Extending a lower bound as orbitals are added: 6 electrons in 5 orbitals of [HC≡C···H···CN]⁺ with H1 1.06 Å from C2 and 2.35 Å from C5

The reacting complex [HC≡C···H···CN]⁺, with H1 1.06 Å from C2 and 2.35 Å from C5, in a straight line. Bond lengths in Å: C2–C3 1.19. We keep 6 electrons in 5 localized RHF/cc-pVDZ orbitals, and freeze the other 20. Filled in the mean field: 1 = sp(C5), 2 = σ(H1–C2), 3 = π(C2–C3). Empty: 4 = π*(C2–C3), 5 = σ*(H1–C2).

Let a_p and b_p remove an up and a down electron from orbital p, and E_pq = a_p†a_q + b_p†b_q. Then H = Σ h_pq E_pq + ½ Σ (pq|rs) (E_pq E_rs − δ_qr E_ps) is defined by these rounded integrals, with h_pq = h_qp and (pq|rs) = (qp|rs) = (rs|pq). Any others are set to zero. That can drop small repulsion integrals, apart from their mean field, which we add to h. With that and the rounding, this H is only a model of the active space. Energies are in millihartree.
h11 = −2186, h22 = −2908, h33 = −2216, h44 = −1903, h55 = −1944, h15 = −32, h25 = 92, h34 = −280
(11|11) = 651, (11|22) = 226, (11|33) = 148, (11|44) = 152, (11|55) = 262, (22|22) = 719, (22|33) = 386, (22|44) = 421, (22|55) = 669, (33|33) = 497, (33|44) = 493, (33|55) = 362, (44|44) = 517, (44|55) = 392, (55|55) = 693
(15|15) = 10, (23|23) = 19, (24|24) = 36, (25|25) = 155, (34|34) = 139, (35|35) = 12, (45|45) = 21
(11|12) = 7, (11|15) = −48, (11|25) = 40, (11|34) = 25, (22|12) = −13, (22|15) = 30, (22|25) = −23, (22|34) = 127, (33|12) = −10, (33|15) = 16, (33|25) = −81, (44|12) = −11, (44|15) = 17, (44|25) = −91, (55|12) = −6, (55|15) = 30, (55|25) = 30, (55|34) = 119
(12|25) = 11, (12|34) = −4, (14|24) = −2, (14|45) = 2, (15|34) = 6, (23|24) = 24, (23|35) = −13, (23|45) = −17, (24|35) = −17, (24|45) = −24, (25|34) = −36, (35|45) = 15

We have numbered the empty orbitals roughly in order of falling occupation, from a preliminary diagonalization of the whole active space. We begin with orbitals 1 to 4, dropping every term of H that has another, and then bring back orbital 5. H, E₀, the operators and the sums over orbitals always refer to the orbitals kept so far.

E₀ is the lowest energy of this finite-basis H for 6 electrons with total spin 0. ⟨H⟩ is linear in the moments γ_pq = ⟨E_pq⟩ and Γ(pq|rs) = ⟨E_pq E_rs⟩ − δ_qr γ_ps, the spin-free one- and two-electron reduced density matrices (RDMs). As H is real, we can take the state to be real, with γ_pq = γ_qp and Γ(pq|rs) = Γ(rs|pq) = Γ(qp|sr). Minimizing ⟨H⟩ over all values of the moments that meet a chosen set of necessary conditions is a semidefinite program, and gives a lower bound (the variational 2-RDM method, or bootstrap).

Our operators are the excitations E_pq, the triplet excitations M_pq = √6 b_p†a_q, the singlet pairs S_pq = b_q a_p + b_p a_q, the triplet pairs T_pq = √6 a_q a_p, the hole pairs S† and T†, and c_p = √2 a_p and c†. The square roots only clear fractions. Averaging a state over all directions of its spin leaves γ and Γ unchanged, so we always do so, for trial states too. Then γ and Γ determine the averages of our operators' products. Normal ordering gives
⟨S_pq†S_rs⟩ = Γ(pr|qs) + Γ(ps|qr)
For holes, add 2δ_pq w_rs + 2δ_rs w_pq − δ_ps w_rq − δ_rq w_ps to each Γ(pq|rs), where w = δ − γ.

The N-representability conditions that we impose are:
- Sum rules, two for the number of electrons and one for the total spin: Σ γ_pp = 6, Σ_r Γ(pq|rr) = 5γ_pq and Σ_r Γ(pr|rq) = −γ_pq.
- Box bounds: 0 ≤ γ_pp ≤ 2, 0 ≤ Γ(pp|qq) ≤ 4, and any other γ is within ±1 and Γ within ±2.
- ⟨A†A⟩ ≥ 0 for each single operator A above.
- The square O†O has ⟨O†O⟩ ≥ 0 for every real combination O of the operators in a chosen basis, so that their moment matrix ⟨A†B⟩ is positive semidefinite. It has a block for each type of operator, and the constant 1 counts as type E. Complete blocks give the P (S, T), Q (S†, T†) and G (E, M) conditions. With only two holes, as at the start, Q alone would already be exact.

This H is small enough to diagonalize, so we do that first. To make a trial state, we take the main kets of the exact lowest state, and optimize and round their amplitudes. This trial state, which we don't normalize, gives an upper bound. In its kets, pq creates the singlet pair a_p†b_q† + a_q†b_p†, and pp creates a_p†b_p†.
ψ = 50|11 22 33⟩ − 9|11 22 44⟩ − |11 33 44⟩
Its energy is U ≈ −9775.961, and its correlation energy, counted from its first ket, is 25. The orbitals hold 2.00, 2.00, 1.94 and 0.06 electrons. By the gap we mean U minus the lower bound, and by a gain or loss a rise or fall of the lower bound. We also solve with complete blocks beforehand, and use that bound and E₀ to judge our progress and decide when to stop.

We start with these operators in the basis:
Complete blocks: T†
The bound is then −11141.

At each step we look for single operators or small groups that would rule out the current minimizer, and shortlist them, mainly by cheap estimates that use ψ. We try each candidate by solving again, and keep the one that raises the bound most per operator. Those that we show or work through are picked afterwards: the winner, and a sample that favours large gains and violations. Choices are made before rounding, and ties or very near ties are broken arbitrarily. Gains, losses and computed bounds follow from the rounded gaps, so a very small gain or loss shows as zero. Moments, matrix entries, weights and other diagnostics are each rounded from unrounded values, so they can disagree in the last digits, or show as zero when small. Numbers are computed in floating point unless they are called proved. Proved bounds are rounded outwards, and the windows between them come from the printed numbers, as do percentages. By the minimizer we mean the optimal moments, taken near their analytic centre if they aren't unique.

The dual solution is a certificate: it writes ⟨H⟩ as the bound plus nonnegative terms, such as weighted squares. A term's slack is its value in ψ, so the slacks add up to the gap and show where the bound, or ψ, falls short. In a tight certificate, an operator's square can therefore have a large weight only if the operator nearly annihilates ψ. A certificate's split into squares isn't unique, so squares that we quote in different places can come from different splits. In tables, O combines the new operators, and perhaps some already in the basis, so that its square has a negative average at the minimizer.

Step 1. The gap is 1365. We try 22 candidates, and show 10.
Terms with most slack, taking at most one from each block: 181(2 + Γ(23|42)) has 362; 139(2 + Γ(34|34)) has 230; 97(2 + Γ(22|34)) has 194.
The off-diagonal moments that lower the minimizer's energy most, relative to ψ, are Γ(22|34) = −2 (0.00 in ψ; coefficient 254 in ⟨H⟩, counting every term with this moment), Γ(34|34) = −2 (−0.35 in ψ; coefficient 139 in ⟨H⟩) and Γ(11|34) = −2 (0.00 in ψ; coefficient 50 in ⟨H⟩).
add | O | ⟨O†O⟩ | in ψ | gain
E23, E24 | E23 + E24 | −4.0 | <0.01 | 604
E23, E24, E42 | E23 + E24 + 0.7 E42 | −8.6 | 0.90 | 767
M11, M12 | M11 − M12 | −17 | 0 | 90
M11, M12, M34 | M11 − M12 − 0.9 M34 | −38 | 0.2 | 206
M12, M34, M44 | M34 + 0.8 M12 + 0.8 M44 | −21 | 0.2 | 131
M21, M34, M44 | M34 + 0.8 M21 + 0.8 M44 | −21 | 0.2 | 131
M22, M34 | M22 − M34 | −12 | 0.2 | 604
M23, M24 | M23 − M24 | −12 | <0.1 | 604
S23, S24 | S24 + 0.8 S23 | −5.1 | 1.3 | 470
S23†, S24† | S23† + S24† | −8.0 | 0 | 604
We keep E23 and E24. Since E23 puts an electron into the nearly full σ(H1–C2), it nearly annihilates ψ, and its square averages to only 0.0008 there. The new certificate has E23 in the square of E23 + 0.89 E24, with weight 169.

Steps 2 to 9, showing only what we keep:
step | gap | add | O | ⟨O†O⟩ | in ψ | gain
2 | 761 | E42 | E23 + 0.6 E42 | −1.7 | 0.70 | 163
3 | 598 | S33†, S44† | S33† + 0.6 S44† | −3.4 | 0.68 | 254
4 | 344 | M11, M12, M21, M34 | M11 − 0.9 M34 − 0.8 M12 − 0.7 M21 | −49 | 0.2 | 282
5 | 61.8 | E32 | E23 + E32 | −3.9 | 0.08 | 39.5
6 | 22.26 | E13 | E13 + E23 | −4.0 | <0.01 | 12.00
7 | 10.26 | E14 | E14 − 0.6 E42 | −1.7 | 0.70 | 8.16
8 | 2.095 | S22† | S22† + 0.9 S33† + 0.2 S44† | −0.11 | 0.001 | 1.610
9 | 0.485 | S34† | S34† − 0.7 S33† | −0.17 | 0.061 | 0.424

With 14 operators added, the gap is 0.061. We stop here, and accept this gap against the 0.032 that complete blocks would leave. We try removing each operator in turn, and drop M34, which adds little. The gap is then 0.061.

The sum-of-squares certificate for the conditions that we chose, rounded to rational numbers and verified in exact arithmetic, proves E₀ ≥ −9776.023.

With the trial state, we have proved −9776.023 ≤ E₀ ≤ −9775.961, a window of 0.062, or 0.25% of ψ's correlation energy. Our earlier diagonalization gave E₀ ≈ −9775.993, so the lower bound is off by 0.030 and the upper by 0.032.

Now bring back orbital 5, σ*(H1–C2). That can lower E₀, so the last lower bound need not hold.

As before, we first diagonalize H, solve with complete blocks, and make a trial state:
ψ = 200|11 22 33⟩ − 35|11 22 44⟩ − 16|11 33 55⟩ − 4|11 23 45⟩ − 4|11 33 44⟩ + 3|11 44 55⟩
Its energy is U ≈ −9790.390, and its correlation energy, counted from its first ket, is 39. The orbitals hold 2.00, 1.98, 1.94, 0.06 and 0.01 electrons, each rounded separately.

With the basis that we have, the bound is −12884.

No operator in the basis acts on the new orbital yet. So for as long as box bounds account for over 30% of the gap, we try whole classes of operators that do, and keep the class that gains most per operator if it closes at least a fifth of the gap. The gap is 3094.
Slack in each block or other part of the certificate, leaving out any that rounds to zero: box bounds 2887, single operators 7, E 118, M 1, S† 78, T† 3.
Terms with most slack: 144(2 − Γ(25|44)) has 287; 155(2 + Γ(25|25)) has 285.
Off the diagonal, the energy is lowered most by γ34 = 0.65 (0.00 in ψ; coefficient −560 in ⟨H⟩), Γ(25|44) = 2 (0.00 in ψ; coefficient −182 in ⟨H⟩) and Γ(25|33) = 2 (0.00 in ψ; coefficient −162 in ⟨H⟩).
add | gain
E15, E25, E35, E45 | 786
E15, E25, E35, E45, E51, E52, E53, E54, E55 | 1523
E51, E52, E53, E54 | 576
M15, M25, M35, M45 | 958
M15, M25, M35, M45, M51, M52, M53, M54, M55 | 1834
M51, M52, M53, M54 | 632
S15, S25, S35, S45, S55 | 499
S15†, S25†, S35†, S45†, S55† | 1243
T15, T25, T35, T45 | 0
T15†, T25†, T35†, T45† | 95
We keep S15†, S25†, S35†, S45† and S55†.

The gap is 1851.
Off the diagonal, the energy is lowered most by Γ(25|44) = 2 (0.00 in ψ; coefficient −182 in ⟨H⟩), Γ(25|33) = 2 (0.00 in ψ; coefficient −162 in ⟨H⟩) and Γ(11|15) = 2 (0.00 in ψ; coefficient −96 in ⟨H⟩).
add | gain
E15, E25, E35, E45 | 282
E15, E25, E35, E45, E51, E52, E53, E54, E55 | 495
E51, E52, E53, E54 | 228
M15, M25, M35, M45 | 892
M15, M25, M35, M45, M51, M52, M53, M54, M55 | 1251
M51, M52, M53, M54 | 591
S15, S25, S35, S45, S55 | 162
T15, T25, T35, T45 | 0
T15†, T25†, T35†, T45† | 236
We keep M15, M25, M35 and M45.

The gap is 959.
Slack by part: box bounds 842, single operators 1, E 10, M 5, S† 98, T† 3.
Terms with most slack: 114(2 + Γ(11|25)) has 228; 72(2 − Γ(25|43)) has 145; 72(2 − Γ(25|34)) has 141.
Off the diagonal, the energy is lowered most by Γ(25|44) = 1.38 (0.00 in ψ; coefficient −182 in ⟨H⟩), γ25 = −1.00 (0.00 in ψ; coefficient 184 in ⟨H⟩), Γ(11|25) = −2 (0.00 in ψ; coefficient 80 in ⟨H⟩) and Γ(25|43) = 2 (−0.01 in ψ; coefficient −72 in ⟨H⟩).
add | gain
E15, E25, E35, E45 | 192
E15, E25, E35, E45, E51, E52, E53, E54, E55 | 548
E51, E52, E53, E54 | 409
M51, M52, M53, M54 | 177
M51, M52, M53, M54, M55 | 359
S15, S25, S35, S45, S55 | 320
T15, T25, T35, T45 | 0
T15†, T25†, T35†, T45† | 190
We keep E51, E52, E53 and E54.

The gap is 550.
Off the diagonal, the energy is lowered most by Γ(25|44) = 2 (0.00 in ψ; coefficient −182 in ⟨H⟩), Γ(25|43) = 2 (−0.01 in ψ; coefficient −72 in ⟨H⟩) and Γ(25|34) = 2 (0.04 in ψ; coefficient −72 in ⟨H⟩).
add | gain
E15, E25, E35, E45 | 58
E15, E25, E35, E45, E55 | 139
M51, M52, M53, M54 | 71
M51, M52, M53, M54, M55 | 139
S15, S25, S35, S45, S55 | 99
T15, T25, T35, T45 | 0
T15†, T25†, T35†, T45† | 364
We keep T15†, T25†, T35† and T45†.

Step 1. The gap is 186.1. We try 34 candidates, and show 6.
Slack by part: box bounds 20, single operators 1, E 44, M 3, S† 71, T† 47.
Terms with most slack: the square of S25† + 0.83 S22† + 0.43 S55† + 0.25 S33† + … with weight 92 has 53; the square of T23† + 0.46 T24† + 0.18 T45† − 0.16 T13† + … with weight 202 has 39.
Off the diagonal, the energy is lowered most by Γ(25|34) = 1.46 (0.04 in ψ; coefficient −72 in ⟨H⟩), γ34 = 0.08 (0.00 in ψ; coefficient −560 in ⟨H⟩), Γ(45|45) = −1.81 (0.00 in ψ; coefficient 21 in ⟨H⟩) and Γ(25|33) = 0.23 (0.00 in ψ; coefficient −162 in ⟨H⟩).
add | O | ⟨O†O⟩ | in ψ | gain
E34 | E34 − 0.6 E52 | −1.0 | 0.73 | 27.2
E35 | E35 − 0.8 E32 − 0.3 E42 | −0.37 | 0.19 | 30.0
E45 | E45 + E54 | −3.5 | 0.08 | 27.4
M51 | M15 − 0.6 M51 | −5.1 | 2.1 | 19.8
S11, S55 | S55 + 0.6 S11 | −3.2 | 1.5 | 16.4
S23† | S23† − 0.7 S45† | −1.8 | 0.84 | 53.3
We keep S23†, which puts a singlet pair into σ(H1–C2) and π(C2–C3). Since S23† puts an electron into the nearly full σ(H1–C2), it nearly annihilates ψ, and its square averages to only 0.0035 there. The new certificate has S23† in the square of S23† − 0.32 S35† − 0.22 S45†, with weight 114, and its cross terms with S23† supply −50 of the coefficient −72 of Γ(25|34) in ⟨H⟩.

Step 2. The gap is 132.8. We try 34 candidates, and show 10.
Slack by part: box bounds 20, E 11, M 3, S† 73, T† 26.
Terms with most slack: the square of S22† + 0.5 S25† + 0.43 S55† + 0.4 S33† + … with weight 67 has 46; the square of T24† + 0.51 T35† + 0.43 T23† − 0.22 T13† + … with weight 99 has 21.
Off the diagonal, the energy is lowered most by γ34 = 0.18 (0.00 in ψ; coefficient −560 in ⟨H⟩), Γ(25|44) = 0.41 (0.00 in ψ; coefficient −182 in ⟨H⟩) and Γ(45|45) = −1.74 (0.00 in ψ; coefficient 21 in ⟨H⟩).
add | O | ⟨O†O⟩ | in ψ | gain
E35 | E35 + 0.4 E54 − 0.3 E53 | −0.23 | 0.18 | 22.4
E45 | E45 + E54 | −3.1 | 0.08 | 30.7
M24 | M24 + M45 | −1.7 | 0.04 | 22.7
M51 | M15 − 0.6 M51 | −5.1 | 2.1 | 19.6
M54 | M45 − M54 | −10 | 0.2 | 26.5
M55 | M55 − 0.9 M25 | −1.7 | 0.04 | 27.0
S25, S44 | S25 − 0.9 S44 | −1.0 | 0.10 | 22.0
S25, S55 | S25 + 0.9 S55 | −1.2 | 0.02 | 28.6
S44, S55 | S44 + S55 | −6.7 | 0.16 | 25.5
S24† | S23† + 0.8 S24† | −0.49 | 0.012 | 40.0
We keep S24†, which puts a singlet pair into σ(H1–C2) and π*(C2–C3).

Step 3. The gap is 92.8. We try 33 candidates, and show 7.
Slack by part: box bounds 20, single operators 1, E 11, M 5, S† 47, T† 9.
Terms with most slack: the square of S22† + 0.47 S33† + 0.33 S55† + 0.31 S44† + … with weight 76 has 32; 10(2 + Γ(15|15)) has 20.
Off the diagonal, the energy is lowered most by Γ(45|45) = −1.89 (0.00 in ψ; coefficient 21 in ⟨H⟩), Γ(25|44) = 0.20 (0.00 in ψ; coefficient −182 in ⟨H⟩) and Γ(22|34) = −0.10 (0.00 in ψ; coefficient 254 in ⟨H⟩).
add | O | ⟨O†O⟩ | in ψ | gain
E15 | E15 + 0.6 E51 | −1.7 | 0.71 | 19.0
E45 | E45 + E54 | −3.7 | 0.08 | 29.8
M44 | M25 + 0.9 M44 | −0.59 | 0.044 | 14.6
M51 | M15 − 0.6 M51 | −5.1 | 2.1 | 19.7
M54 | M45 − M54 | −11 | 0.2 | 27.5
S25, S44 | S25 − 0.8 S44 | −0.49 | 0.078 | 12.6
S11† | S11† + 0.6 S55† | −3.4 | 1.4 | 20.2
We keep E45, which moves an electron from σ*(H1–C2) to π*(C2–C3).

Step 4. The gap is 63.0. We try 32 candidates, and show 9.
Terms with most slack: 10(2 + Γ(15|15)) has 20; the square of S22† + 0.79 S25† + 0.26 S34† + 0.23 S55† + … with weight 124 has 12; the square of E24 − 0.76 E54 − 0.37 E23 − 0.32 E13 + … with weight 77 has 7.
(a) The minimizer has Γ(15|15) = −2 (0.00 in ψ; coefficient 10 in ⟨H⟩), γ11 = 1.99, γ55 = 0.04, Γ(11|11) = 1.99 and Γ(55|55) = 0.03. For O = S11† + 0.6 S55†,
⟨O†O⟩ = [4 − 4γ11 + 2Γ(11|11)] + 0.36[4 − 4γ55 + 2Γ(55|55)] + 2.4Γ(15|15) = 0.02 + 1.40 − 4.80 = −3.38, against 1.4 in ψ.
Adding S11† gains 20.3.
(b) The minimizer has Γ(25|55) = −0.15 (0.00 in ψ; coefficient 60 in ⟨H⟩), Γ(22|55) = 0.00 and Γ(25|52) = 0.00. For O = S25 + 0.9 S55,
⟨O†O⟩ = [Γ(22|55) + Γ(25|52)] + 1.62Γ(55|55) + 3.6Γ(25|55) = 0.00 + 0.05 − 0.54 = −0.49, against 0.021 in ψ.
Adding S25 and S55 gains 10.5.
Gains from other candidates: E15 → 19.0; M22 → 2.0; M31 → 0.7; M51 → 19.7; S11 and S55 → 17.4; S22, S25 and S55 → 10.8; S24 and S45 → 8.8.
We keep S11†, which puts a singlet pair into sp(C5).

Steps 5 to 9, showing only what we keep:
step | gap | add | O | ⟨O†O⟩ | in ψ | gain
5 | 42.7 | M55 | M55 − 0.9 M25 | −0.71 | 0.037 | 12.5
6 | 30.2 | E25, E34, E43 | E25 − E34 − 0.4 E43 + 0.4 E52 | −0.67 | 0.26 | 13.7
7 | 16.49 | M52 | M25 − 0.7 M55 − 0.1 M52 | −0.078 | 0.0069 | 3.60
8 | 12.89 | E35 | E35 + 0.7 E54 | −0.11 | 0.032 | 2.75
9 | 10.14 | E22, E33, E44, E55 | E55 − 0.8 E44 + 0.7 E22 − 0.7 E33 | −0.092 | 0.0070 | 4.37

With 31 operators added, the gap is 5.77. We stop here to keep the program small. We try removing each operator in turn, and drop M15, M35, M45, M55, S24†, S35† and T45†, which add little. The gap is then 5.88.

The sum-of-squares certificate for the conditions that we chose, rounded to rational numbers and verified in exact arithmetic, proves E₀ ≥ −9796.28. These are some of its main squares:
weight | operator | slack
332 | E25 + 0.2 E55 − 0.18 E44 − 0.15 E33 + … | 0.4
243 | E34 − 0.25 E33 + 0.25 E22 − 0.24 E44 + … | 0.5
172 | S22† + 0.33 S15† − 0.11 S25† + 0.1 S55† + … | 0.3
71 | S33† + 0.18 S44† + 0.09 S25† + 0.04 S34† + … | 0.03
34 | E55 − 0.92 E44 + 0.88 E22 − 0.88 E33 + … | 0.2
The sum E33 + E44 counts the electrons in π(C2–C3) and π*(C2–C3) together, and that number fluctuates much less than its parts: its variance is 0.0015 in ψ, against 0.12 for E44 alone.
The sum E33 + E44 counts the electrons in π(C2–C3) and π*(C2–C3) together, and that number fluctuates much less than its parts: its variance is 0.0015 in ψ, against 0.12 for E33 alone.
To see why S22† and S55† go together, note that S22†|11 33 55⟩ = S55†|11 22 33⟩. These kets have amplitudes −16 and 200 in ψ, so they cancel in S22† + 0.08 S55†. Its square averages to 0.0016 in ψ, against 0.027 for S22† alone.

With the trial state, we have proved −9796.28 ≤ E₀ ≤ −9790.39, a window of 5.89, or 15% of ψ's correlation energy. Our earlier diagonalization gave E₀ ≈ −9790.66, so the lower bound is off by 5.62 and the upper by 0.27.

Here is a summary, with the gaps that complete blocks would leave, alone and with the T1 and T2 conditions (⟨O†O + OO†⟩ ≥ 0 for every cubic O):
orbitals | operators kept | gap | with P, Q and G | with T1 and T2 too
4 | 19 | 0.061 | 0.032 | 0.032
5 | 43 | 5.88 | 1.975 | 0.269